Moment hierarchy for a compass–Heisenberg-type model on the bond-decorated triangular lattice, J = −0.1

Spins 1/2 with Pauli matrices σ = (X, Y, Z) sit on the infinite triangular lattice with an extra site on every bond. Its 2D cell has four sites (A, B1 to B3), and B1(0,−1) is B1 shifted by (0,−1) cells. Each cell's six bonds are equivalent, with K = 1: x-bonds A–B1(0,−1), A–B2(1,0), A–B3; y-bonds A–B1, A–B2, A–B3(1,−1).
H = Σ K σᵞᵢσᵞⱼ + J Σ σᵢ·σⱼ counts each bond once, with J = −0.1. Here γ is the bond's own axis. Bound the ground-state energy per site, e.

Bounds and proved ranges are rounded outwards (lower ends down, upper ends up). Gaps and percentages come from the printed numbers.

Let k be the mean of ⟨σᵞσᵞ⟩ over the bonds and c that of ⟨σ·σ⟩ over the bonds. Then e = 1.5 k − 0.15 c. A symmetry that permutes the bonds' axes permutes X, Y and Z with them, by a rotation that includes time reversal if the permutation is odd. One bond is diagonal in Bell states, with levels −0.7, −1.1, 0.9, 0.9. Term by term, e ≥ −(3/2) × 1.1 = −1.6500.

Any state bounds e from above. These repeat a unit along the given cell vectors, perhaps with commuting or disjoint gates on top, so that interval arithmetic can evaluate them on the infinite lattice.
optimized unit | repeated by | e ≤
twelve unentangled spins | (1,1) (1,−2) | −0.7085
twelve spins with 18 commuting gates exp(−iθSᶻSᶻ), one a bond, in local axes | (1,1) (1,−2) | −0.7986
one 12-site cluster | (1,1) (1,−2) | −0.7971
one 12-site cluster joined by three 4-site gates | (1,1) (1,−2) | −0.8089

The matrix ⟨P†Q⟩ over any list of operators is positive semidefinite in every state. A ground state averaged over symmetries keeps its energy, so entries can be equated under translations and 12 point operations, and many vanish or coincide by spin symmetries and time reversal. Optimizing over the remaining entries, or moments, is a semidefinite program, whose dual certificate is verified in interval arithmetic. Lists are centred on A and B1, with 1 included, and reach is the sum of an operator's sites' distances from the centre, in bonds. For example, with A, B3, B1, B1(0,−1) as sites 0 to 3, the matrix's real part includes
P \ Q | X₀ | X₁ | X₂ | iZ₀Y₂ | iZ₀Y₃
X₀ | 1 | k | ⟨X₀X₂⟩ | k | ⟨X₀X₂⟩
X₁ | k | 1 | ⟨X₁X₂⟩ | 0 | 0
X₂ | ⟨X₀X₂⟩ | ⟨X₁X₂⟩ | 1 | −⟨Z₀Z₂⟩ | 0
iZ₀Y₂ | k | 0 | −⟨Z₀Z₂⟩ | 1 | ⟨Y₂Y₃⟩
iZ₀Y₃ | ⟨X₀X₂⟩ | 0 | 0 | ⟨Y₂Y₃⟩ | 1

rung | operators added (how many at each centre) | moments | e ≥ | relative gap to −0.8089 | uncertified k, c | seconds
1 | X, Y, Z to reach 1 (21+9); H's own bond strings to reach 1 (18+6) | 12 | −0.9836 | 22% | −0.69, −0.32 | <0.1
2 | X, Y, Z to reach 3 (111+63); H's own bond strings to reach 3 (36+36) | 183 | −0.9836 | 22% | −0.69, −0.32 | <0.1
3 | other Pauli strings on bonds to reach 3 (72+72) | 318 | −0.9005 | 11% | −0.61, −0.13 | 0.1
4 | products of spins two steps apart to reach 2 (189+99) | 945 | −0.8687 | 7.4% | −0.59, −0.15 | 0.7
5 | three-spin products to reach 2 (405+27) | 1333 | −0.8618 | 6.5% | −0.59, −0.15 | 2
6 | X, Y, Z to reach 5 (273+195); other Pauli strings on bonds to reach 5 (252+132); three-spin products to reach 3 (567+297) | 4448 | −0.8550 | 5.7% | −0.59, −0.17 | 21
Three-spin products live on connected triples.

Starting from rung 5's −0.8618, each group of operators is either dropped or extended by one shell, and the extensions' gains were used to choose rung 6:
operators | e ≥ if dropped | next reach (how many) | moments | e ≥ if extended
X, Y, Z | −0.8704 | 4 (147+153) | 1889 | −0.8581
H's own bond strings | −0.8618 | 5 (126+66) | 1927 | −0.8611
other Pauli strings on bonds | −0.8669 | 5 (252+132) | 2105 | −0.8597
products of spins two steps apart | −0.8906 | not run | – | –
three-spin products | −0.8687 | 3 (567+297) | 1659 | −0.8604
Dropping products of spins two steps apart costs most, 0.0288 or 54% of that rung's gap. Of the extensions that were run, that of X, Y, Z gains most, 0.0037 or 7.0% of that rung's gap. Adding other Pauli strings on bonds gained 0.0831 at first, but only 0.0051 of that is lost by dropping them now.

Rung 6 raises the −1.6500 found by hand to −0.8550, with a separate certificate that isn't printed. So −0.8550 ≤ e ≤ −0.8089, which is 0.1004 to 0.1465 below the unentangled state's −0.7085. Diagonalizing 16 sites with periods (2,−2) (1,1) gives an uncertified −0.8293. Minimizing and maximizing a mean under rung 5 and e ≤ −0.8089 bounds it too.
symmetry-averaged mean | rung 6, uncertified | best trial state | proved range
k | −0.587 | −0.551 | −0.602 to −0.523
c | −0.174 | −0.114 | −0.623 to 0.155

At other values of J, rung 5 and a state with commuting gates, its repeating unit and angles chosen afresh for each row, give these bounds, beside the rung's uncertified means:
J | e ≥ | e ≤ | relative gap | k | c
−0.7 | −1.2243 | −1.2118 | 1.0% | −0.21 | 0.87
−0.5 | −0.9784 | −0.9602 | 1.9% | −0.28 | 0.75
−0.3 | −0.8570 | −0.8002 | 7.1% | −0.54 | 0.10
0.1 | −1.0628 | −1.0250 | 3.7% | −0.59 | −1.20
0.3 | −1.4370 | −1.3954 | 3.0% | −0.58 | −1.27
0.7 | −2.2076 | −2.1529 | 2.5% | −0.57 | −1.29